Order of two Bloch levels at Γ in a rhombohedral lattice with space group R3̄c

A particle in the infinite continuum has H = −∇² + V, with

V = −0.6 C₁ − C₂
C₁ = cos(x + 4z) + cos(y − 4z) + cos(x − y − 4z)
C₂ = [sin(2x − y) − sin(x − 2y) − sin(x + y)] sin 3z

The coordinates are the phases bᵢ·r of the conventional cell's reciprocal basis, so ∇² = ∂x² + ∂x∂y + ∂y² + 0.1∂z², with energies in units of ħ²b₁²/2m. Reciprocal vectors G = (h, j, l) have integer entries with j + l − h divisible by 3, and |G|² = h² + hj + j² + 0.1l².

At Bloch vector k = (0, 0, 0), sector A is even under (x, y, z) → (−x, −x + y, −z + π), and odd under (−x + y, y, z + π). Sector B is odd under (−x + y, y, z + π) and (−x, −x + y, −z + π). Bound their lowest levels, E_A and E_B, and Δ = E_B − E_A.

Bounds are rounded outwards (lower ones down, upper ones up). Percentages and bounds on Δ come from the printed numbers.

Term by term V ≥ −(0.6×3 + 1×3) = −4.8, and subdividing the cell proves V ≥ v = −2.73.

Sector A has symmetrized waves of kinetic energy 0.9, 1.1, 3, …, of which ten are needed.

function | kinetic energy t | mean square
f₁ = sin 3z | 0.9 | 1/2
f₂ = sin(x + z) − sin(y − z) − sin(x − y − z) | 1.1 | 3/2
f₃ = sin(2x − y) − sin(x − 2y) − sin(x + y) | 3 | 3/2
f₄ = sin(x − 5z) − sin(y + 5z) − sin(x − y + 5z) | 3.5 | 3/2
f₅ = [cos(2x − y) + cos(x − 2y) + cos(x + y)] sin 3z | 3.9 | 3/4
f₆ = sin(x + 7z) − sin(y − 7z) − sin(x − y − 7z) | 5.9 | 3/2
f₇ = sin(2x + 5z) − sin(2y − 5z) − sin(2x − 2y − 5z) | 6.5 | 3/2
f₈ = [sin(2x − y) − sin(x − 2y) − sin(x + y)] cos 6z | 6.6 | 3/4
f₉ = sin(3x − 2y + 2z) + sin(3x − y − 2z) − sin(2x − 3y + 2z) − sin(2x + y − 2z) − sin(x − 3y − 2z) − sin(x + 2y + 2z) | 7.4 | 3
f₁₀ = sin(3x − 2y − 4z) + sin(3x − y + 4z) − sin(2x − 3y − 4z) − sin(2x + y + 4z) − sin(x − 3y + 4z) − sin(x + 2y − 4z) | 8.6 | 3

C₁f₁ = −(1/2) f₂ + (1/2) f₆
C₂f₁ = (1/2) f₃ − (1/2) f₈
Vf₁ = 0.3 f₂ − 0.5 f₃ − 0.3 f₆ + 0.5 f₈
C₁f₂ = −(3/2) f₁ − f₄ − f₅ + (1/2) f₇
C₂f₂ = (1/4) f₉ − (1/4) f₁₀
Vf₂ = 0.9 f₁ + 0.6 f₄ + 0.6 f₅ − 0.3 f₇ − 0.25 f₉ + 0.25 f₁₀

So f₁ has energy θ = 0.9, and squared couplings (after normalization) w₂ = 0.3²×3 = 0.27, w₃ = 0.5²×3 = 0.75, w₆ = 0.3²×3 = 0.27 and w₈ = 0.5²×(3/2) = 0.375. Orthogonal to f₁ and f₂, H ≥ t + v ≥ 3 − 2.73 = 0.27. So E = −0.49 is a lower bound if the Schur complement of H − E on f₁ and f₂ is nonnegative. Each other function lowers that by at most the product of its couplings over t + v − E, which leaves 1/2 × [[a, b], [b, c]], with
a = 1.39 − 0.75/0.76 − 0.27/3.66 − 0.375/4.36 ≥ 0.243
c = 4.77 − 1.08/1.26 − 0.54/1.66 − 0.27/4.26 − 0.375/5.16 − 0.375/6.36 ≥ 3.392
b = 0.9
As a > 0 and ac ≥ b², E_A ≥ −0.49. From above, f₁ + u f₂ has energy (0.9 + 1.8 u + 3.3 u²)/(1 + 3 u²), and u = −0.48 gives E_A ≤ 0.48.

Sector B starts at t = 0.9, 1.1, 3.5, …, of which nine are needed.

function | t | mean square
g₁ = cos 3z | 0.9 | 1/2
g₂ = cos(x + z) + cos(y − z) + cos(x − y − z) | 1.1 | 3/2
g₃ = cos(x − 5z) + cos(y + 5z) + cos(x − y + 5z) | 3.5 | 3/2
g₄ = [cos(2x − y) + cos(x − 2y) + cos(x + y)] cos 3z | 3.9 | 3/4
g₅ = cos(x + 7z) + cos(y − 7z) + cos(x − y − 7z) | 5.9 | 3/2
g₆ = cos(2x + 5z) + cos(2y − 5z) + cos(2x − 2y − 5z) | 6.5 | 3/2
g₇ = [sin(2x − y) − sin(x − 2y) − sin(x + y)] sin 6z | 6.6 | 3/4
g₈ = cos(3x − 2y + 2z) − cos(3x − y − 2z) − cos(2x − 3y + 2z) + cos(2x + y − 2z) + cos(x − 3y − 2z) − cos(x + 2y + 2z) | 7.4 | 3
g₉ = cos(3x − 2y − 4z) − cos(3x − y + 4z) − cos(2x − 3y − 4z) + cos(2x + y + 4z) + cos(x − 3y + 4z) − cos(x + 2y − 4z) | 8.6 | 3

C₁g₁ = (1/2) g₂ + (1/2) g₅
C₂g₁ = (1/2) g₇
Vg₁ = −0.3 g₂ − 0.3 g₅ − 0.5 g₇
C₁g₂ = (3/2) g₁ + g₃ + g₄ + (1/2) g₆
C₂g₂ = −(1/4) g₈ + (1/4) g₉
Vg₂ = −0.9 g₁ − 0.6 g₃ − 0.6 g₄ − 0.3 g₆ + 0.25 g₈ − 0.25 g₉

Here θ = 0.9, and w₂ = 0.3²×3 = 0.27, w₅ = 0.3²×3 = 0.27 and w₇ = 0.5²×(3/2) = 0.375. Keeping g₁ and g₂, with E = 0.01 below 3.5 − 2.73:
a = 0.89 − 0.27/3.16 − 0.375/3.86 ≥ 0.707
c = 3.27 − 1.08/0.76 − 0.54/1.16 − 0.27/3.76 − 0.375/4.66 − 0.375/5.86 ≥ 1.167
b = −0.9
As a > 0 and ac ≥ b², E_B ≥ 0.01. From above, g₁ + u g₂ has energy (0.9 − 1.8 u + 3.3 u²)/(1 + 3 u²), and u = 0.48 gives E_B ≤ 0.48.

So far −0.47 ≤ Δ ≤ 0.97, which leaves the order open. Now let P project on a sector's n functions of least kinetic energy, listed above or not. Ritz's upper bound ignores the rest. Schur's lower bound keeps the couplings to them, but lowers V to −2.73 among them. Aronszajn's lowers W = V + 2.73 ≥ 0 to WP(PWP)⁻¹PW, and also bounds the second level, which Temple's inequality needs.

sector | n | Ritz (upper) | Schur | Aronszajn | Temple | (upper − best lower)/splitting | time
A | 1 | 0.90 | −1.76 | −1.64 | no bound | 1576% | 5 ms
A | 3 | 0.29 | −0.03 | 0.02 | −2.38 | 168% | 4 ms
A | 7 | 0.226 | 0.121 | 0.130 | −0.323 | 60% | 5 ms
A | 17 | 0.1595 | 0.1572 | 0.1573 | 0.1328 | 1.4% | 6 ms
A | 39 | 0.15777 | 0.15766 | 0.15766 | 0.15575 | 0.068% | 9 ms
A | 87 | 0.15767675 | 0.15767656 | 0.15767656 | 0.15767011 | 0.00012% | 20 ms
B | 1 | 0.90 | −1.74 | −1.64 | no bound | 1576% | 5 ms
B | 3 | 0.43 | 0.20 | 0.21 | −0.58 | 136% | 5 ms
B | 7 | 0.358 | 0.293 | 0.297 | 0.075 | 38% | 4 ms
B | 16 | 0.3206 | 0.3183 | 0.3184 | 0.2995 | 1.4% | 4 ms
B | 37 | 0.318909 | 0.318858 | 0.318859 | 0.318038 | 0.031% | 9 ms
B | 84 | 0.31886510 | 0.31886502 | 0.31886502 | 0.31886284 | 5.0×10⁻⁵% | 18 ms

Hence 0.16118827 ≤ Δ ≤ 0.16118854, and A is lower. Among all the levels at this k (uncertified), E_A is band 2 and E_B is band 3.

First-order perturbation theory gives Δ = 0, missing the splitting. Second order gives 0.9 − 0.27/0.2 − 0.75/2.1 − 0.27/5 − 0.375/5.7 ≈ −0.927 for A, which is provably too low, by about 673% of |Δ|. For B it gives 0.9 − 0.27/0.2 − 0.27/5 − 0.375/5.7 ≈ −0.570, which is provably too low, by about 551% of |Δ|.

Against E_A ≈ 0.1577, at n = 7 the Ritz value, 0.2251, is 0.0674 too high and the Schur bound, 0.1214, is 0.0363 too low. The omitted part of the state has mean kinetic energy 7.3 and mean potential −0.6 (uncertified), where the bound assumes −2.73. Giving every omitted function the least of their kinetic energies, 6.5, makes the Schur bound 0.0996, which multiplies its error by 1.6. Using the floor −4.8 instead makes the Schur bound 0.0210, which multiplies its error by 3.8.